A wire network of nine cells at flux 1/8 per square

· 1 1 · 2 ·
· 3 4 5 6 7
· 8 · · 6 ·
9 8 · · 6 ·

Equal digits mark the unit squares of one cell, and thin wires follow the cells' outlines. With f = 1/8 flux quanta per square, bound the lowest eigenvalue λ of (−i d/ds − a)², where a is the vector potential along a wire and junctions are Kirchhoff. In a superconductor, λ sets the Little–Parks shift of Tc.

Bounds are rounded outwards (lower ones down, upper ones up). Percentages come from the printed bounds.

From the picture's lower left corner, the junctions are at A(1, 3), B(2, 3), C(3, 3), D(4, 3), E(5, 3), F(1, 2), G(2, 2), H(3, 2), I(4, 2), J(5, 2), K(1, 1), L(1, 0). A ring of length P whose flux is δ from an integer costs at least (2πδ/P)². Share out each wire's kinetic energy among rings:

cells enclosed | wires | P | flux | level | share | share×level ≥
2 | DE DE′ | 4 | 1/8 | π²/256 | 1/2 | 0.0192
7 | EJ EJ′ | 4 | 1/8 | π²/256 | 1/2 | 0.0192
9 | KL KL′ | 4 | 1/8 | π²/256 | 1/2 | 0.0192
1, 3 | AC AF BC BG FG | 8 | 3/8 | 9π²/1024 | 1/4 | 0.0216
2, 6 | DE′ DI EJ IJ | 10 | 1/2 | π²/100 | 1/4 | 0.0246
6, 7 | DE DI EJ′ IJ | 10 | 1/2 | π²/100 | 1/4 | 0.0246
8, 9 | FG FK GL KL′ | 8 | 3/8 | 9π²/1024 | 1/2 | 0.0433
1, 4, 5 | AB AC BG CD DI GH HI | 10 | 1/2 | π²/100 | 1/2 | 0.0493
2, 5, 6 | CD CH DE′ EJ HI IJ | 12 | 5/8 | π²/256 | 1/4 | 0.0096
3, 4, 8 | AB AF BC CH FK GH GL KL | 10 | 1/2 | π²/100 | 1/2 | 0.0493
5, 6, 7 | CD CH DE EJ′ HI IJ | 12 | 5/8 | π²/256 | 1/4 | 0.0096

No wire's shares may exceed 1 in all, and each wire collects share×level from every ring through it. The phase θ is for later.

wire | cells beside it | ℓ | θ = 2πf∫x dy | share used | cost per probability
AB | 1, 3 | 1 | 0 | 1 | 0.0493 + 0.0493 = 0.0986
AC | 1 | 4 | −π/2 | 3/4 | 0.0216 + 0.0493 = 0.0709
AF | 3 | 1 | −π/4 | 3/4 | 0.0216 + 0.0493 = 0.0709
BC | 1, 4 | 1 | 0 | 3/4 | 0.0216 + 0.0493 = 0.0709
BG | 3, 4 | 1 | −π/2 | 3/4 | 0.0216 + 0.0493 = 0.0709
CD | 5 | 1 | 0 | 1 | 0.0493 + 0.0096 + 0.0096 = 0.0685
CH | 4, 5 | 1 | −3π/4 | 1 | 0.0096 + 0.0493 + 0.0096 = 0.0685
DE | 2, 6 | 1 | 0 | 1 | 0.0192 + 0.0246 + 0.0096 = 0.0534
DE′ | 2 | 3 | −π/4 | 1 | 0.0192 + 0.0246 + 0.0096 = 0.0534
DI | 5, 6 | 1 | −π | 1 | 0.0246 + 0.0246 + 0.0493 = 0.0985
EJ | 6, 7 | 1 | −5π/4 | 1 | 0.0192 + 0.0246 + 0.0096 = 0.0534
EJ′ | 7 | 3 | −3π/2 | 1 | 0.0192 + 0.0246 + 0.0096 = 0.0534
FG | 3, 8 | 1 | 0 | 3/4 | 0.0216 + 0.0433 = 0.0649
FK | 8 | 1 | −π/4 | 1 | 0.0433 + 0.0493 = 0.0926
GH | 4 | 1 | 0 | 1 | 0.0493 + 0.0493 = 0.0986
GL | 8 | 3 | −π | 1 | 0.0433 + 0.0493 = 0.0926
HI | 5 | 1 | 0 | 1 | 0.0493 + 0.0096 + 0.0096 = 0.0685
IJ | 6 | 5 | π/2 | 1 | 0.0246 + 0.0246 + 0.0096 + 0.0096 = 0.0684
KL | 8, 9 | 1 | −π/4 | 1 | 0.0192 + 0.0493 = 0.0685
KL′ | 9 | 3 | 0 | 1 | 0.0192 + 0.0433 = 0.0625

The cheapest wire bounds the whole, so λ ≥ 0.0534, set by DE, DE′, EJ and EJ′. From above, London's trial state has constant modulus. If its phase winds (0, 0, 0, 0, 0, 0, 0, 0, 0) times around the cells, its loop currents 2πj obey Kirchhoff's equations, with lengths as resistances and winding − flux as the source:

6j₁ − j₃ − j₄ = −1/4
4j₂ − j₆ = −1/8
−j₁ + 4j₃ − j₄ − j₈ = −1/8
−j₁ − j₃ + 4j₄ − j₅ = −1/8
−j₄ + 4j₅ − j₆ = −1/8
−j₂ − j₅ + 8j₆ − j₇ = −3/8
−j₆ + 4j₇ = −1/8
−j₃ + 6j₈ − j₉ = −1/4
−j₈ + 4j₉ = −1/8

Thus j ≈ (−0.0709, −0.0482, −0.0871, −0.0883, −0.0703, −0.0677, −0.0482, −0.0641, −0.0473), and Σj×(right side) ≈ 0.1078. Times 4π², over the total length 35, this gives λ ≤ 0.1216. The windings (0, 0, 0, 0, 0, 1, 0, 0, 0) give the next-lowest value, 0.1249.

Solving on each wire gives an exact count. The levels below k² number Σ⌊kℓ/π⌋ plus the negative pivots of the Hermitian matrix with diagonal Σ cot kℓ and off-diagonals −Σexp(iθ)/sin kℓ.

Here every kℓ is below π, so only the pivots count.

k | pivots, A to L | count
0.3276 | 6.15, 7.26, 7.55, 8.22, 5.22, 6.78, 5.87, 5.22, 1.67, 0.143, 3.45, 0.00076 | 0
0.3277 | 6.15, 7.25, 7.55, 8.21, 5.22, 6.78, 5.87, 5.21, 1.67, 0.141, 3.43, −0.011 | 1

The count gives 0.107321 ≤ λ ≤ 0.107388. The rings reach 50% of that upper bound, and London's exceeds it by 13%.

The three methods at this and other fields:

flux f | rings' bound, best shares | λ | London's bound | windings
1/12 | 0.0326 | 0.0526 to 0.0527 | 0.0541 | (0, 0, 0, 0, 0, 0, 0, 0, 0)
1/8 | 0.0562 | 0.107321 to 0.107388 | 0.122 | (0, 0, 0, 0, 0, 0, 0, 0, 0)
1/6 | 0.0550 | 0.121 to 0.122 | 0.169 | (0, 0, 0, 0, 0, 1, 0, 0, 0)
1/4 | 0.0485 | 0.124 to 0.125 | 0.182 | (1, 0, 0, 0, 0, 1, 0, 1, 0)
1/3 | 0.0438 | 0.168 to 0.169 | 0.255 | (1, 0, 0, 0, 0, 1, 0, 1, 0)
5/12 | 0.0496 | 0.199 to 0.200 | 0.333 | (1, 0, 0, 1, 0, 2, 0, 1, 0)
1/2 | 0.123 | 0.204 to 0.205 | 0.377 | (1, 0, 0, 1, 0, 2, 0, 1, 1)